Gap of a valence-bond solid of spins 3/2 and 2

An infinite chain repeats the sites A, B, C, D, of spins 3/2, 3/2, 2, 2. H = Σhᵢ has P(3) on AB, P(5/2) + P(7/2) on BC, P(3) + P(4) on CD and P(5/2) + P(7/2) on DA, where P(J) projects two neighbours on total spin J. Bound the bulk gap Δ.

All bounds are rounded outwards (lower ones down, upper ones up). The percentage width comes from the printed bounds, as does the percentage after “at least”, which is rounded down.

The ground state Ω has n = 1, 2, 2, 2 spin-½ singlets on AB, BC, CD, DA, which caps J at 2, 3/2, 2, 3/2, and is unique by the AKLT argument. With x = Sᵢ·Sᵢ₊₁:
AB: J = 0, 1, 2, 3 has x = −15/4, −11/4, −3/4, 9/4, so h = (4x + 15)(4x + 11)(4x + 3)/5760
BC, DA: J = 1/2, 3/2, 5/2, 7/2 has x = −9/2, −3, −1/2, 3, so h = −(2x + 9)(x + 3)(x − 4)/90
CD: J = 0, 1, 2, 3, 4 has x = −6, −5, −3, 0, 4, so h = −(x + 6)(x + 5)(x + 3)(3x − 14)/1260

Upper bounds. The single mode ΣuᵢSᵢᶻΩ is orthogonal to Ω. Sᵢᶻ raises a bond's total spin J by at most 1, so the bond costs K|uᵢ − uᵢ₊₁|², with K the product of the top J's probability, the mean squared matrix element and the first penalty. Correlations are ⟨SᵢᶻSⱼᶻ⟩ = (Sᵢ+1)(Sⱼ+1)/3 times −n/(n+2) for each bond between.
bond | J: probability | squared element | K | −n/(n+2)
AB | 0: 1/6, 1: 5/12, 2: 5/12 | 2 → 3: 7/20 | 7/48 | −1/3
BC | 1/2: 1/2, 3/2: 1/2 | 3/2 → 5/2: 7/10 | 7/20 | −1/2
CD | 0: 1/5, 1: 9/20, 2: 7/20 | 2 → 3: 4/5 | 7/25 | −1/2
DA | 1/2: 1/2, 3/2: 1/2 | 3/2 → 5/2: 7/10 | 7/20 | −1/2
For uᵢ = (−1)ⁱ a cell has energy 1351/300 and squared norm 1619/69, so Δ ≤ 0.192. Optimizing a plane wave that alters Ω's matrix-product tensors on 1, 2, 3 sites (19, 79, 303 parameters, 0.2 s) gives Δ ≤ 0.189, 0.159, 0.1558 at a phase per cell of 0. On 2 sites, waves with Sᶻ = 0, 1, 2 give 0.159, 0.159, 0.430.

On three sites the penalized spins of the two bonds overlap by 6j symbols. The lowest sectors of h₁ + h₂ with several states in which both bonds can be penalized:
sites | total spin | bond spins | overlaps | least nonzero level
ABC | 1 | 3 × 5/2 | [[√2/10]] | 50E² − 100E + 49 = 0, E = (10 − √2)/10
ABC | 2 | 3 × 5/2,7/2 | [[3√21/35,√7/35]] | 3/5
ABC | 3 | 3 × 5/2,7/2 | [[9√7/35,√70/35]] | (E − 1)(25E² − 50E + 12) = 0, E = (5 − √13)/5
BCD | 3/2 | 5/2,7/2 × 3 | [[3√21/35], [√7/35]] | 3/5
BCD | 5/2 | 5/2,7/2 × 3,4 | [[13√14/70,3√30/70], [3√42/70,√10/70]] | 875E⁴ − 3500E³ + 4710E² − 2420E + 336 = 0, E = 0.2156
BCD | 7/2 | 5/2,7/2 × 3,4 | [[2√105/35,4/7], [√70/14,√6/14]] | (E − 2)(35E² − 70E + 33) = 0, E = (35 − √70)/35
DAB has the same least levels as ABC.
CDA has the same least levels as BCD.
Over all sectors, listed or not, the nonzero levels are at least 0.2788 on ABC and DAB; 0.2155 on BCD and CDA. As H² ≥ Σ(hᵢ + hᵢ₊₁)² − Σhᵢ², and h² is at most its largest weight times h, H² ≥ γH holds with γ, set by CD, equal to 0.2155 + 0.2155 − 1, which is not positive.

Lower bounds. Let εₘ be the least nonzero level of m consecutive terms with open ends. Terms more than 1 apart commute, so their products are ≥ 0, and ‖h‖ ≤ 1. Squaring the block and adding its translates, as Knabe did, then gives Δ ≥ (mεₘ − 1)/(m − 1), which no length below makes positive. Gosset and Mozgunov's weights j(m + 1 − j) on the terms give (35/32)(ε₅ − 1/7) at m = 5. More flexibly, a semidefinite program makes Σᵢⱼhᵢhⱼ/(m − |i − j|) − γΣhᵢ/m + Y⊗1 − 1⊗Y ≥ 0 on the block, where Y acts on the excited states of m − 1 terms, within each total spin. Over all translates Y cancels and only distant products are missing, so H² ≥ γH and Δ ≥ γ.
m | largest matrix | εₘ ≥ | its total spin and sites | Gosset–Mozgunov | unknowns in Y | γ | seconds
2 | 4 | 0.2155 | 5/2, BCD | none | 7 | fails (≈ −0.51) | 0.04
3 | 13 | 0.1949 | 1, BCDA | none | 92 | 0.0584 | 0.2
4 | 52 | 0.1834 | 5/2, ABCDA | none | 1225 | 0.1476 | 2
5 | 216 | 0.1856 | 1, ABCDAB | 0.0467 | – | not run | 0.4

What mattered at m = 4. Each version of that inequality is limited by a worst block state (uncertified), whose products at distance 0, 1, … add up to about the best γ, in units of its energy. With Y = 0 it has 16, 34, 34, 16% of its energy on successive terms (averaged over degenerate states), whereas Y forces equal shares, on average over where the block starts.
version | % of its energy in the leading parts of h | products by distance | γ
Y = 0 | CD(3): 39.7, BC(5/2): 22.6, DA(5/2): 22.6, AB(3): 11.0, the rest: 4.1 | 1.000, −1.173, 0.144, 0.003 | none
no products beyond distance 1 | CD(3): 29, BC(5/2): 23, DA(5/2): 23, AB(3): 18, the rest: 7 | 1.000, −1.119 | none
full | CD(3): 33, BC(5/2): 23, DA(5/2): 23, AB(3): 18, the rest: 3 | 1.000, −0.987, 0.130, 0.004 | 0.1476

So 0.1476 ≤ Δ ≤ 0.1558, a width of 5.3% of the upper bound. The bound from the best explicit u above is too high by at least 23%.